The saturation field of a Heisenberg magnet on a graph of six sites and eleven bonds

Site i has spin sᵢ and spin vector Sᵢ (ħ = 1). When −BΣᵢ Sᵢᶻ is added, the fully polarized state is a ground state exactly when B ≥ B*. Enclose B* for
  (a) H = S₁·S₂ + S₁·S₃ + S₁·S₄ + S₂·S₄ + S₂·S₅ + S₃·S₄ + S₃·S₅ + S₃·S₆ + S₄·S₅ + S₄·S₆ + S₅·S₆, with spin 1 on sites 1, 2, 3, 5 and 6; 1/2 on site 4
  (b) H = S₁·S₂ + S₁·S₃ + S₁·S₄ + S₂·S₄ + S₂·S₅ + S₃·S₄ + S₃·S₅ + S₃·S₆ + S₄·S₅ + S₄·S₆ + S₅·S₆, with spin 5/2 on sites 1, 2 and 6; 1/2 on sites 3, 4 and 5
  (c) H = S₁·S₂ + S₁·S₃ + 2S₁·S₄ + 2S₂·S₄ + S₂·S₅ + S₃·S₄ + 3S₃·S₅ + S₃·S₆ + S₄·S₅ + 2S₄·S₆ + S₅·S₆, with all spins 1/2

Bounds are rounded outwards (lower ones down, upper ones up). Percentages come from the rounded numbers as printed.

(a) Put nᵢ = sᵢ − Sᵢᶻ ≥ 0 and let J be the couplings. Counted from the polarized state, the energy is Σ Jnᵢnⱼ + Σ (B − Σⱼ Jsⱼ)nᵢ plus the transverse exchange. With |A|² = A†A, that exchange is the cross part of W/2, where
  W = (1/3)|3S₁⁺ + S₂⁺ + S₃⁺ + S₄⁺|² + (1/3)|S₃⁺ + S₄⁺ + S₅⁺ + 3S₆⁺|² + (1/3)|2S₂⁺ + S₃⁺ + S₄⁺ + 2S₅⁺|² + |−S₂⁺ + S₃⁺|² + (1/3)|S₂⁺ − S₅⁺|².
The rest of W is Σ κᵢSᵢ⁻Sᵢ⁺, and Sᵢ⁻Sᵢ⁺ = nᵢ(2sᵢ + 1 − nᵢ) ≤ 2sᵢnᵢ. Both W and Σ Jnᵢnⱼ are nonnegative and can be dropped. So no number of flips lowers the energy once B ≥ Σⱼ Jsⱼ + κᵢsᵢ at every site:
site | Σⱼ Jsⱼ | κᵢ | field
1 | 5/2 | 3 | 11/2
2 | 5/2 | 1/3 + 4/3 + 1 + 1/3 = 3 | 11/2
3 | 7/2 | 1/3 + 1/3 + 1/3 + 1 = 2 | 11/2
4 | 5 | 1/3 + 1/3 + 1/3 = 1 | 11/2
5 | 7/2 | 1/3 + 4/3 + 1/3 = 2 | 11/2
6 | 5/2 | 3 | 11/2
So B* ≤ 11/2.

One magnon, made by Σ uᵢSᵢ⁻, lowers the energy if B < Σ Jsᵢsⱼ(uᵢ − uⱼ)²/Σ sᵢuᵢ². With u = (−1, −1, −1, 8, −1, −1),
  B* ≥ [(5/2)·9²]/[5·1² + (1/2)·8²] = 405/74 ≥ 5.4729.

Hence 5.4729 ≤ B* ≤ 5.5, a gap of 0.50% of the lower bound. Numerically (uncertified) B* ≈ 5.5000, so the lower bound has all of the slack.

(b) Now
  W = (1/3)|S₃⁺ + S₄⁺ + S₅⁺ + 3S₆⁺|² + (1/55)|11S₁⁺ + 5S₂⁺ + 5S₃⁺ + 5S₄⁺|² + (1/231)|18S₂⁺ + 7S₃⁺ + 7S₄⁺ + 22S₅⁺|² + (1/5)|−S₂⁺ + 5S₃⁺|² + (1/7)|S₂⁺ − 5S₅⁺|².
It is enough that B reach these fields:
site | Σⱼ Jsⱼ | κᵢ | field
1 | 7/2 | 11/5 | 9
2 | 7/2 | 5/11 + 108/77 + 1/5 + 1/7 = 11/5 | 9
3 | 6 | 1/3 + 5/11 + 7/33 + 5 = 6 | 9
4 | 17/2 | 1/3 + 5/11 + 7/33 = 1 | 9
5 | 6 | 1/3 + 44/21 + 25/7 = 6 | 9
6 | 3/2 | 3 | 9
So B* ≤ 9.

With u = (0, 0, 0, 1, 0, 0),
  B* ≥ [(17/4)·1²]/[(1/2)·1²] = 17/2 = 8.5.

Hence 8.5 ≤ B* ≤ 9, a gap of 5.9% of the lower bound. Numerically B* ≈ 9.0000, so the lower bound has all of the slack.

(c) Now
  W = (1/6)|6S₁⁺ + S₂⁺ + S₃⁺ + 2S₄⁺|² + (1/6)|S₃⁺ + 2S₄⁺ + S₅⁺ + 6S₆⁺|² + (1/6)|5S₂⁺ + S₃⁺ + 2S₄⁺ + 2S₅⁺|² + (1/15)|5S₂⁺ − 3S₃⁺ − 2S₅⁺|² + (1/290)|29S₃⁺ + 21S₅⁺|² + (40/29)|S₅⁺|².
It is enough that B reach these fields:
site | Σⱼ Jsⱼ | κᵢ | field
1 | 2 | 6 | 5
2 | 2 | 1/6 + 25/6 + 5/3 = 6 | 5
3 | 3 | 1/6 + 1/6 + 1/6 + 3/5 + 29/10 = 4 | 5
4 | 4 | 2/3 + 2/3 + 2/3 = 2 | 5
5 | 3 | 1/6 + 2/3 + 4/15 + 441/290 + 40/29 = 4 | 5
6 | 2 | 6 | 5
So B* ≤ 5.

With u = (−1, −1, 0, 3, 0, −1),
  B* ≥ [1² + (3/2)·4² + (1/2)·3²]/[(3/2)·1² + (1/2)·3²] = 59/12 ≥ 4.9166.

Hence 4.9166 ≤ B* ≤ 5, a gap of 1.7% of the lower bound. Numerically B* ≈ 4.9422, so the upper bound has 69% of the slack.